He⁺ in a hard sphere with an electric field and a magnetic field

In atomic units and without spin, H = ½(p + A)² − 2/r + z, with A = (−y, x, 0), in the continuum ball r < 3, with ψ = 0 at its wall. Enclose E, the lowest level with L_z = −1. Levels are counted within that sector.

Bounds are rounded outwards (lower ones and floors down, upper ones up). Gaps come from the printed numbers.

Split off U = z + 0.5(x² + y²), which is at least −3 in the ball. The rest, including L_z, separates, and local energies bound its first levels:
level | orbital | at least | with U = −3
1 | 2p | −1.223 | −4.223
2 | 3d | −0.279 | −3.279
3 | 4f | 0.686 | −2.314
4 | 3p | 0.686 | −2.314
5 | 5g | 1.750 | −1.250
6 | 4d | 2.208 | −0.792
7 | 6h | 2.931 | −0.069
8 | 5f | 3.773 | 0.773
9 | 4p | 3.773 | 0.773
10 | 7i | 4.237 | 1.237

Try f = r(3 − r)Y(1, −1), where Y(ℓ, m) are normalized spherical harmonics with Condon–Shortley signs.
  zY(1, −1) = r[(√5/5)Y(2, −1)], and ⟨r⟩ = 15/8.
  (x² + y²)Y(1, −1) = r²[(4/5)Y(1, −1) − (2√14/35)Y(3, −1)], and ⟨r²⟩ = 15/4.
With ⟨½p²⟩ = 7/6 and ⟨1/r⟩ = 7/12, E ≤ 7/6 − 7/6 − 1 + 1.5 ≤ 0.500, and the variance is 3.137. Temple's bound E ≥ ⟨H⟩ − variance/(ρ − ⟨H⟩) needs a floor ρ under level 2 but above ⟨H⟩, and −3.279 is too low.

To raise it, replace U by sU − 3(1 − s), so that every level rises with s. A floor ρ for one level then stays valid at larger s. There, each negative root of (H − ρ)v = μ(H − ρ)²v in a basis gives a floor ρ + 1/μ for one of the levels below (Lehmann). With 105 polynomials, and each s chosen beforehand from their Ritz values:
s | floor used | new floors, from level 1 | seconds, given the matrices
0.05 | 1.237 for level 10 | −4.022, −3.080, −2.121, −2.090, −1.042, −0.595, 0.144, 0.960, 0.995 | 0.007
0.2 | 0.960 for level 8 | −3.445, −2.502, −1.541, −1.427, −0.425, −0.002, 0.777 | 0.007
0.35 | 0.777 for level 7 | −2.902, −1.959, −0.958, −0.785, 0.180, 0.588 | 0.006
0.4 | 0.588 for level 6 | −2.729, −1.785, −0.764, −0.575, 0.379 | 0.007
0.6 | 0.379 for level 5 | −2.071, −1.118, 0.002, 0.245 | 0.006
0.65 | 0.245 for level 4 | −1.916, −0.958, 0.189 | 0.005
1 | 0.189 for level 3 | −0.914, 0.116 | 0.006
With ρ = 0.116 as the floor for level 2, the single function f still gives nothing. Four orthogonal functions, each normalized, do better:
function | row of H | row of H² | coefficient
r(3 − r)Y(1, −1) | 0.50, 1.39, 0.87, −0.44 | 3.387, 6.409, 1.690, −0.980 | 10
r(3 − r)(r − 15/8)Y(1, −1) | 1.39, 2.56, 0.40, −0.34 | 6.409, 20.540, 3.635, −2.681 | −3
r²(3 − r)Y(2, −1) | 0.87, 0.40, 1.31, 1.02 | 1.690, 3.635, 7.145, 3.320 | −3
r³(3 − r)Y(3, −1) | −0.44, −0.34, 1.02, 2.52 | −0.980, −2.681, 3.320, 16.028 | 1
That mixture has ⟨H⟩ ≈ −53.93/119 ≈ −0.45, ⟨H²⟩ ≈ 159.949/119 ≈ 1.344 and variance 1.14, so −2.5 ≤ E ≤ −0.4.

Lehmann's lower bound is Temple's for the best mixture. Here it and Ritz's upper bound use polynomials in r, x, y and z that vanish at the wall, and Δ ≈ 1.03 is the distance to level 2.
degree | functions | Lehmann from 0.116 | Ritz | gap/Δ | seconds, given the matrices
2 | 1 | no bound | 0.501 | – | 0.004
3 | 3 | −3.0 | −0.4 | 2.5 | 0.005
4 | 6 | −1.15 | −0.74 | 0.40 | 0.005
5 | 10 | −0.954 | −0.858 | 0.093 | 0.004
6 | 15 | −0.921 | −0.899 | 0.021 | 0.005
8 | 28 | −0.91335 | −0.91258 | 7.5e-4 | 0.005
10 | 45 | −0.913150 | −0.913079 | 6.9e-5 | 0.007
12 | 66 | −0.9130902 | −0.9130877 | 2.4e-6 | 0.008
15 | 105 | −0.9130878023 | −0.9130878006 | 1.7e-9 | 0.01
The first floor, −3.279, is below E itself.

The best function has ⟨z⟩ ≈ −1.06 (f has 0) and ⟨x² + y²⟩ ≈ 1.44 (f has 3.00), and its largest weights are 0.5344 on Y(1, −1), 0.3053 on Y(2, −1), 0.1205 on Y(3, −1), 0.0321 on Y(4, −1) and 0.0065 on Y(5, −1) (uncertified).

Scaling the applied fields:
factor | steps in s | level 2's floor before | after | lower | upper
0.1 | 1 | 0.321 | 0.626 | −0.31730 | −0.31729
0.3 | 1 | −0.479 | 0.422 | −0.47981 | −0.47980
0.7 | 4 | −2.079 | 0.241 | −0.73376 | −0.73375
1 | 7 | −3.279 | 0.116 | −0.91309 | −0.91308
1.3 | 8 | −4.479 | −0.573 | −1.11381 | −1.11380